Local energies for the quantum Blume–Capel model on a triangle

The bonds ⟨ij⟩ are 1–2, 1–3, 2–3. For spins 1, H = Σ J SᵢᶻSⱼᶻ + Σ D (Sᵢᶻ)² − Σ h Sᵢˣ. Enclose the lowest eigenvalue E₀ for
  (a) J = −3; D = 1; h = 4
  (b) J = −2; D = −1; h = 1
  (c) J = 1; D = 1; h = 1

Bounds are rounded outwards (lower ones down, upper ones up). Percentages come from the rounded numbers as printed.

(a) To avoid roots, write each coefficient as ψ times √2 for every site with Sᶻ = 0. No off-diagonal element is positive, so by Perron–Frobenius some ground state is nonnegative and has every symmetry. Up to the site permutations (1 2 3) and (1 2), and flipping all spins, the amplitudes (with their weights) are ψ₁ on ↑↑↑ (2), ψ₂ on ↑↑0 (12), ψ₃ on ↑↑↓ (6), ψ₄ on ↑00 (24), ψ₅ on ↑0↓ (12), ψ₆ on 000 (8). The weight w counts the configurations that share an amplitude, times 2 for each site with Sᶻ = 0. H is symmetric for the squared norm Σ wψ², and ⟨H⟩ = Σ wψ(Hψ)/Σ wψ². On the amplitudes, H acts as
  (Hψ)₁ = −6ψ₁ − 12ψ₂
  (Hψ)₂ = −2ψ₁ − ψ₂ − 2ψ₃ − 8ψ₄
  (Hψ)₃ = −4ψ₂ + 6ψ₃ − 8ψ₅
  (Hψ)₄ = −4ψ₂ + ψ₄ − 4ψ₅ − 4ψ₆
  (Hψ)₅ = −4ψ₃ − 8ψ₄ + 5ψ₅
  (Hψ)₆ = −12ψ₄
The row sums are −18, −13, −6, −11, −7, −12, so E₀ ≥ −18 (Gershgorin).

For any positive ψ, the lowest level is a weighted average of the entry-by-entry ratios Hψ/ψ, as the overlap of ψ with that nonnegative ground state shows. So the least ratio is a lower bound (Barta), while ⟨H⟩ is an upper bound. ψ = (6, 3, 2, 2, 2, 2) gives Hψ = (−72, −35, −16, −26, −14, −24), with ratios of about −12, −11.67, −8, −13, −7, −12. The least gives E₀ ≥ −13, and ⟨H⟩ = (−864 − 1260 − 192 − 1248 − 336 − 384)/(72 + 108 + 24 + 96 + 48 + 32) = −1071/95 ≤ −11.2736.

ψ = (8, 4, 2, 3, 2, 3) gives Hψ = (−96, −48, −20, −33, −22, −36), with ratios −12, −12, −10, −11, −11, −12. The least gives E₀ ≥ −12, and ⟨H⟩ = (−1536 − 2304 − 240 − 2376 − 528 − 864)/(128 + 192 + 24 + 216 + 48 + 72) = −981/85 ≤ −11.5411.

ψ = (81, 38, 17, 26, 17, 27) gives Hψ = (−942, −442, −186, −302, −191, −312), with ratios of about −11.63, −11.63, −10.94, −11.62, −11.24, −11.56. The least gives E₀ ≥ −221/19 ≥ −11.6316, and ⟨H⟩ = (−152604 − 201552 − 18972 − 188448 − 38964 − 67392)/(13122 + 17328 + 1734 + 16224 + 3468 + 5832) ≤ −11.5743.

Hence −11.6316 ≤ E₀ ≤ −11.5743, a gap of 1.0% of the trial energy's depth below the best unsymmetrized configuration (at −6). Numerically (uncertified) E₀ ≈ −11.5762, so the lower bound has 97% of the slack.

(b) Now
  (Hψ)₁ = −9ψ₁ − 3ψ₂
  (Hψ)₂ = −(1/2)ψ₁ − 4ψ₂ − (1/2)ψ₃ − 2ψ₄
  (Hψ)₃ = −ψ₂ − ψ₃ − 2ψ₅
  (Hψ)₄ = −ψ₂ − ψ₄ − ψ₅ − ψ₆
  (Hψ)₅ = −ψ₃ − 2ψ₄
  (Hψ)₆ = −3ψ₄
The row sums are −12, −7, −4, −4, −3, −3, so E₀ ≥ −12.

ψ = (6, 1, 1, 1, 1, 1) gives Hψ = (−57, −19/2, −4, −4, −3, −3), with ratios −9.5, −9.5, −4, −4, −3, −3. The least gives E₀ ≥ −19/2 = −9.5, and ⟨H⟩ = (−684 − 114 − 24 − 96 − 36 − 24)/(72 + 12 + 6 + 24 + 12 + 8) = −489/67 ≤ −7.2985.

ψ = (16, 2, 1, 1, 1, 1) gives Hψ = (−150, −37/2, −5, −5, −3, −3), with ratios −9.375, −9.25, −5, −5, −3, −3. The least gives E₀ ≥ −75/8 = −9.375, and ⟨H⟩ = (−4800 − 444 − 30 − 120 − 36 − 24)/(512 + 48 + 6 + 24 + 12 + 8) = −2727/305 ≤ −8.9409.

ψ = (58, 6, 1, 1, 1, 1) gives Hψ = (−540, −111/2, −9, −9, −3, −3), with ratios of about −9.31, −9.25, −9, −9, −3, −3. The least gives E₀ ≥ −270/29 ≥ −9.3104, and ⟨H⟩ = (−62640 − 3996 − 54 − 216 − 36 − 24)/(6728 + 432 + 6 + 24 + 12 + 8) ≤ −9.2879.

Hence −9.3104 ≤ E₀ ≤ −9.2879, a gap of 7.8% of the trial energy's depth below the best unsymmetrized configuration (at −9). Numerically E₀ ≈ −9.3015, so the upper bound has 60% of the slack.

(c) Now
  (Hψ)₁ = 6ψ₁ − 3ψ₂
  (Hψ)₂ = −(1/2)ψ₁ + 3ψ₂ − (1/2)ψ₃ − 2ψ₄
  (Hψ)₃ = −ψ₂ + 2ψ₃ − 2ψ₅
  (Hψ)₄ = −ψ₂ + ψ₄ − ψ₅ − ψ₆
  (Hψ)₅ = −ψ₃ − 2ψ₄ + ψ₅
  (Hψ)₆ = −3ψ₄
The row sums are 3, 0, −1, −2, −2, −3, so E₀ ≥ −3.

ψ = (1, 2, 3, 4, 4, 6) gives Hψ = (0, −4, −4, −8, −7, −12), with ratios of about 0, −2, −1.33, −2, −1.75, −2. The least gives E₀ ≥ −2, and ⟨H⟩ = (−96 − 72 − 768 − 336 − 576)/(2 + 48 + 54 + 384 + 192 + 288) = −21/11 ≤ −1.9090.

ψ = (8, 21, 25, 43, 38, 67) gives Hψ = (−15, −79/2, −47, −83, −73, −129), with ratios of about −1.875, −1.88, −1.88, −1.93, −1.92, −1.93. The least gives E₀ ≥ −83/43 ≥ −1.9303, and ⟨H⟩ = (−240 − 9954 − 7050 − 85656 − 33288 − 69144)/(128 + 5292 + 3750 + 44376 + 17328 + 35912) ≤ −1.9228.

Hence −1.9303 ≤ E₀ ≤ −1.9228, a gap of 0.39% of the trial energy's depth below the best unsymmetrized configuration (at 0). Numerically E₀ ≈ −1.92289, so the lower bound has 99% of the slack.